An infinite octahedral (1T) layer of ZnI₂, with a cell of 8 bohr and model ions

The sheet has two axes of 8 bohr at 120°, and each cell holds Zn at (0, 0, 0) and I at ±(1/3, 2/3, 3), given as two fractions of those axes and a height z in bohr. The atoms are clamped model ions, with Z = 2, r_c = 0.9 for Zn, and Z = 7, r_c = 1 for I. They repel as point charges, and attract an electron by −Z[erf(2r/r_c + 2) + erf(2r/r_c − 2)]/2r. Electrons, N = 16 per cell, move in all of three-dimensional space with kinetic energy p²/2 and repulsion 1/r (atomic units). Bound the ground-state energy per cell, e, in the limit of large periodic supercells. Then do the same for a second geometry (sheet of corner-sharing squares), with N = 16. That sheet has two perpendicular axes of 10.3 bohr, and each cell holds Zn at (0, 0, 0) and I at (1/2, 0, 0), (0, 1/2, 0), given as two fractions of those axes and a height z in bohr.

Bounds are rounded outwards (lower ones down, upper ones up). Gaps, percentages and bounds on energy differences come from the printed numbers.

From below. Replace the repulsion by erf(r/s)/r with s = 1.7, which is smaller and has a positive Fourier transform. Its energy then lies above its tangent at any reference charge (Onsager). Neutralize each ion by Gaussian clouds ∝ exp(−r²/w²), with the charges Zn 2 (w = 2.7); I 7 (w = 1.9). The electrons become independent, and a cloud of charge q adds q erf(r/√(w² + s²))/r to its ion's potential, which makes it short-ranged:

r | 0.5 | 1 | 2 | 3 | 5
Zn | 0.28 | −0.56 | −0.38 | −0.12 | −0.011
I | 2.0 | −0.55 | −0.93 | −0.22 | −0.0078

The constants per cell are −N/(s√π) = −5.310 for the electrons' self-energy, −17.929 for the clouds', and 0.589 from the leftover repulsions Σqq′ erfc(d/√(w² + w′² + s²))/d between sites at distance d. They come from these pairs, at unrounded d:

pair | d | number per cell | energy
Zn–I | 5.508 | 6 | 0.548
I–I | 7.572 | 3 | 0.015
Zn–Zn | 8.000 | 3 | 0.010
I–I | 8.000 | 6 | 0.014
Zn–I | 9.713 | 6 | 0.002
others | – | – | 4×10⁻⁵

Neumann walls can only lower the levels, so cut space at a centred slab of thickness 17. Outside it the potential exceeds −0.0030, so nothing there lies below the Fermi level, −0.196. Each screened ion's potential is negative from the walls on, so adding its mirror images lowers the potential inside and makes it periodic. Those bands are certified with 1953 cosine and plane waves, where a Schur complement for the others costs 0.012, and on 81 k-points, where concavity in k costs 0.027. With both allowances they sum to at least −5.115, and the occupied ones, with all but the farthest waves' part of that complement, are:

band | near k = 0 | sampled range | electrons | energy
1 | −0.585 | −0.585 to −0.559 | 2 | −1.140
2 | −0.563 | −0.563 to −0.557 | 2 | −1.116
3 | −0.284 | −0.308 to −0.283 | 2 | −0.593
4 | −0.205 | −0.269 to −0.205 | 2 | −0.509
5 | −0.204 | −0.259 to −0.204 | 2 | −0.470
6 | −0.204 | −0.240 to −0.204 | 2 | −0.443
7 | −0.197 | −0.216 to −0.197 | 2 | −0.413
8 | −0.197 | −0.207 to −0.196 | 2 | −0.402
The energies total −5.086. Concavity, the farthest waves and rounding take off another 0.029.

From above. Take Bloch orbitals that vanish on the walls (1844 waves, periodic parts frozen around each of 25 k-points). Confining the electric field to the slab can only raise its energy (Thomson), which bounds the electrostatics by an Ewald sum over mirror images, whose cores only repel. The freezing damps exchange at separation r by no more than a factor 1 − (r/19)², and what lies beyond is negative and dropped.

trial state | kinetic | ions and Hartree ≤ | exchange ≤ | e ≤ | time
unpolarized | 6.796 | −25.961 | −4.400 | −23.56 | 35 s

The lower bound depends on the clouds as follows, each with its own s. The sums list the three constants in the order above, and gaps are relative to the trial state's exchange energy.

clouds | s | constants + bands | e ≥ | gap to −23.56, over 4.400 | time
points (w = 0) | 2.6 | −3.472 − 22.134 + 0.043 − 5.171 | −30.74 | 163% | 15 s
Zn 2 (w = 2.7); I 7 (w = 1.9) | 1.7 | −5.310 − 17.929 + 0.589 − 5.115 | −27.77 | 96% | 16 s

At fixed clouds, s trades two losses, measured here in the best trial state: the dropped repulsion erfc(r/s)/r, mirror images included, and the energy of the density's fluctuations about its mean.

s | dropped repulsion | fluctuations | constants + bands | e ≥
0.77 | 0.405 | 7.68 | −11.723 − 20.360 + 0.340 − 1.044 | −32.79
1.2 | 0.980 | 3.85 | −7.523 − 19.352 + 0.423 − 2.187 | −28.64
1.7 | 1.94 | 2.08 | −5.310 − 17.929 + 0.589 − 5.115 | −27.77
2.1 | 2.89 | 1.39 | −4.299 − 16.731 + 0.794 − 7.979 | −28.22
2.5 | 3.98 | 0.980 | −3.611 − 15.559 + 1.087 − 11.062 | −29.15

The walls can also be moved in. The spreads are the electrons' uncertified rms z.

slab | potential outside ≥ | e ≥ (Neumann) | spread | e ≤ (Dirichlet) | spread
13 | −0.11 | −27.90 | 3.22 | −23.40 | 3.08
15 | −0.020 | −27.79 | 3.16 | −23.54 | 3.14
17 | −0.0030 | −27.77 | 3.14 | −23.56 | 3.16

So −27.77 ≤ e ≤ −23.56, a gap of 0.263 per electron. Per cell it is 96% of the trial exchange energy and 18% of the upper bound's size. Narrowing the slab to 13 costs 0.13 below and 0.16 above. At s = 1.7 the two losses make up 46.1% and 49.4% of the gap, and the band sum's allowances 0.9%, which leaves 3.6% for the rest.

The second sheet. With s = 1.7 and the clouds Zn 2 (w = 2.8); I 7 (w = 1.9), the pair terms include 0.592 from 4 Zn–I at 5.150 and 0.032 from 4 I–I at 7.283. In a slab of 11, the floor outside is −0.013 and the bands fill to −0.171:

band | parity | near k = 0 | sampled range | electrons | energy
1 | even in z | −0.583 | −0.583 to −0.568 | 2 | −1.148
2 | even in z | −0.553 | −0.565 to −0.553 | 2 | −1.122
3 | even in z | −0.292 | −0.353 to −0.292 | 2 | −0.641
4 | even in z | −0.281 | −0.281 to −0.243 | 2 | −0.523
5 | even in z | −0.205 | −0.239 to −0.205 | 2 | −0.449
6 | odd in z | −0.229 | −0.229 to −0.213 | 2 | −0.440
7 | odd in z | −0.199 | −0.211 to −0.199 | 2 | −0.413
8 | even in z | −0.192 | −0.203 to −0.171 | 2 | −0.380
The energies total −5.116. Concavity, the farthest waves and rounding take off another 0.044.

trial state | kinetic | ions and Hartree ≤ | exchange ≤ | e ≤ | time
unpolarized | 6.854 | −25.970 | −4.368 | −23.48 | 6 s

clouds | s | constants + bands | e ≥ | gap to −23.48, over 4.368 | time
points (w = 0) | 2.6 | −3.472 − 22.134 + 0.057 − 5.202 | −30.76 | 167% | 5 s
Zn 2 (w = 2.8); I 7 (w = 1.9) | 1.7 | −5.310 − 17.913 + 0.625 − 5.160 | −27.76 | 98% | 5 s

s | dropped repulsion | fluctuations | constants + bands | e ≥
0.77 | 0.405 | 7.71 | −11.723 − 20.340 + 0.396 − 1.131 | −32.80
1.2 | 0.980 | 3.88 | −7.523 − 19.334 + 0.475 − 2.295 | −28.68
1.7 | 1.93 | 2.11 | −5.310 − 17.913 + 0.625 − 5.160 | −27.76
2.1 | 2.87 | 1.42 | −4.299 − 16.716 + 0.803 − 8.000 | −28.22
2.5 | 3.92 | 1.01 | −3.611 − 15.547 + 1.046 − 11.029 | −29.15

slab | potential outside ≥ | e ≥ (Neumann) | spread | e ≤ (Dirichlet) | spread
7 | −0.29 | −28.46 | some at the floor | −23.09 | 1.26
9 | −0.063 | −27.80 | 1.41 | −23.42 | 1.37
11 | −0.013 | −27.76 | 1.39 | −23.48 | 1.42

So −27.76 ≤ e ≤ −23.48, a gap of 0.268 per electron. Per formula unit, the second energy minus the first lies between −4.20 and 4.29, though the upper bounds alone differ by 0.08.